14 spin-polarized electrons on Haldane's sphere at 2l = 25 with Coulomb repulsion in the n = 1 level

N = 14 spin-polarized electrons share the 26 orbitals of one Landau level on a sphere, a finite shell with l = 25/2. That is the value 2l = 2 N − 3 of the Moore–Read ν = 1/2 state. With n_m the number of pairs of angular momentum 2l − m (m odd), and Haldane's pseudopotentials V_m as coefficients,
H = 0.4621 n₁ + 0.3614 n₃ + 0.2716 n₅ + 0.2314 n₇ + 0.2075 n₉ + 0.1916 n₁₁ + 0.1804 n₁₃ + 0.1723 n₁₅ + 0.1663 n₁₇ + 0.1621 n₁₉ + 0.1591 n₂₁ + 0.1573 n₂₃ + 0.1566 n₂₅.
These are the rounded values for 1/r (in units of e²/εℓ) in the n = 1 Landau level, with r the chord in magnetic lengths ℓ and radius √(23/2). There is no neutralizing background. Bound the ground-state energy E.

Bounds are rounded outwards (lower ones down, upper ones up), and the certificate's constant down. Gaps come from the printed numbers, and the shares of the excess are rounded to sum to 100%.

The 13 numbers n_m ≥ 0 sum to 91. Spread evenly over the pair states they give 24.205, the mean energy of all 9,657,700 states. The occupations 00111111100000000111111100 of the L_z orbitals give E ≤ 23.408. An unrestricted determinant (0.1 s) gives E ≤ 23.364. The best vector in 194,668 occupation states (44 s) gives E ≤ 23.208. Gaps to the best upper bound are given as shares of the 0.997 gained below that mean.

Minimizing ⟨H⟩ over mean n_m, under conditions that every state obeys, bounds E from below. The rank-k density multipole has the square G_k = 14 + 2 Σ R_k(m) n_m ≥ 0, where the 6j symbol in R_k(m) = 26(−1)^m{25/2 25/2 25−m; 25/2 25/2 k} makes it a polynomial in x = (25 − m)(26 − m)/337.5 − 1: R₁ = x, R₂ = (675 x² + 2 x − 225)/448. The twelve holes form h_m = n_m − (1/13) w_m ≥ 0 pairs in a channel of w_m states, so n₁ ≥ 49/13, n₃ ≥ 45/13, n₅ ≥ 41/13 and so on.
With G₁ alone, the minimum 20.110 has n₇ = 51.4 and n₉ = 39.6, where R₁ ≈ 0.013, −0.194 and G₁ = 0. Dually, with rounded multipliers, every V_m ≥ 0.2298 + 0.1152 R₁, and Σ R_k n_m ≥ −7, so E ≥ 91·0.2298 − 7·0.1152 ≥ 20.105.
With G₁ and G₂ alone, the minimum 21.866 has n₅ = 795/13, n₇ ≈ 7.79 and n₂₅ = 419/19, where R₂ ≈ −0.411, −0.502, 1.000 and G₁ = G₂ = 0. Dually, again with rounded multipliers, every V_m ≥ 0.2561 + 0.1530 R₁ + 0.0534 R₂, so E ≥ 91·0.2561 − 7·0.2064 ≥ 21.860.
With G₁, …, G₃ alone, the minimum 22.817 has n₁ = 205/22, n₅ ≈ 44.95, n₁₅ ≈ 32.50 and n₁₇ ≈ 4.23, where R₃ ≈ 0.025, −0.340, 0.252, −0.031 and G₁ = G₂ = G₃ = 0.
With G₁, …, G₄ alone, the minimum 22.843 has n₁ ≈ 10.08, n₅ ≈ 39.54, n₇ ≈ 5.94, n₁₅ ≈ 33.21 and n₂₃ ≈ 2.24, where R₄ ≈ −0.277, 0.152, 0.379, −0.431, 0.827 and G₁ = G₂ = G₃ = G₄ = 0.
Each row gives the bound, and the multipole that its minimum violates most, both from unrounded n_m.
conditions | E ≥ | gap | worst multipole | time
G_k, k ≤ 1 | 20.110 | 311% | G₂ = −73 | <1 ms
G_k, k ≤ 2 | 21.866 | 135% | G₃ = −72 | <1 ms
G_k, k ≤ 3 | 22.817 | 39% | G₇ = −32 | 1 ms
G_k, k ≤ 4 | 22.843 | 37% | G₇ = −35 | 2 ms
G_k, k ≤ 5 | 22.843 | 37% | G₇ = −35 | 2 ms
G_k, k ≤ 6 | 22.843 | 37% | G₇ = −35 | 2 ms
G_k, k ≤ 8 | 22.934 | 27% | G₉ = −13 | 3 ms
G_k, k ≤ 10 | 22.951 | 26% | G₁₃ = −8.1 | 4 ms
G_k, k ≤ 12 | 22.951 | 26% | G₁₃ = −8.1 | 5 ms
G_k, k ≤ 16 | 22.962 | 25% | G₁₉ = −11 | 8 ms
G_k, k ≤ 20 | 22.965 | 24% | all ≥ 0 | 10 ms
all G_k, holes | 22.980 | 23% | all ≥ 0 | 20 ms
Onsager's choice, subtracting the potential's own multipole expansion, gives 21.771 (gap 144%).

A rounded certificate for the full linear program subtracts
0.09692 G₁ + 0.04845 G₂ + 0.01379 G₃ + 0.0035 G₆ + 0.00483 G₇ + 0.00252 G₈ + 0.00119 G₁₃ + 0.00204 G₁₄ + 0.00103 G₁₅ + 0.00484 h₃ + 0.00158 h₁₃ + 0.00031 h₂₁
from H, leaving the constant −2.41978 and pair energies ≥ 0.27910. So E ≥ 91·0.27910 − 2.41978 ≥ 22.978. The best trial state's excess of 0.230 over that sits, by unrounded values, in G₃ (21%), G₂ (20%), h₃ (14%), G₇ (13%), G₆ (11%) and G₈ (7%), with the other 14% in smaller terms. The unrounded certificate, which isn't printed, proves the stronger 22.980.

For cubic O, O†O + OO† has no three-body part, so it constrains the n_m too. Its positivity for O = a†a†a† (T1: 33 blocks up to 4×4, 80 ms) gives 23.070 (gap 14%). Adding O = a†a†a (T2: 37 blocks up to 13×13, 0.2 s) gives 23.151 (gap 5.7%). In all, 23.151 ≤ E ≤ 23.208, with the lower bound from the run with T2, whose own certificate isn't printed.

The mean n_m for m ≤ 19 at each optimum, and the structure factor from all the unrounded n_m (uncertified):
m | x | spread evenly | linear program | + T1, T2 | best trial
1 | 0.78 | 13.72 | 10.90 | 10.68 | 10.30
3 | 0.50 | 12.60 | 3.46 | 8.16 | 9.89
5 | 0.24 | 11.48 | 26.48 | 16.85 | 15.58
7 | 0.01 | 10.36 | 8.24 | 12.88 | 12.12
9 | −0.19 | 9.24 | 10.46 | 10.16 | 9.97
11 | −0.38 | 8.12 | 6.92 | 7.58 | 7.92
13 | −0.54 | 7.00 | 1.92 | 5.66 | 6.03
15 | −0.67 | 5.88 | 6.75 | 4.81 | 5.22
17 | −0.79 | 4.76 | 6.98 | 4.47 | 4.89
19 | −0.88 | 3.64 | 5.99 | 3.97 | 4.07
G_k/14 for k = 1, …, 12, linear program: 0, 0, 0, 1.33, 1.60, 0, 0, 0, 0.43, 1.93, 1.35, 0.71.
+ T1, T2: 0.00, 0.05, 0.16, 1.39, 0.74, 0.42, 0.28, 0.45, 0.70, 0.89, 0.82, 0.64.
Best trial: 0.00, 0.07, 0.25, 1.12, 0.80, 0.50, 0.46, 0.49, 0.66, 0.80, 0.70, 0.58.

Adding ⟨H⟩ ≤ 23.208 and extremizing each quantity proves that every ground state has 8.52 ≤ ⟨n₁⟩ ≤ 12.00, 6.55 ≤ ⟨n₃⟩ ≤ 13.56, 6.24 ≤ ⟨G₄⟩ ≤ 24.58 and G₁ ≤ 0.599. As L(L + 1) = 168.75 G₁, its angular momentum is L ≤ 9, out of a possible 84.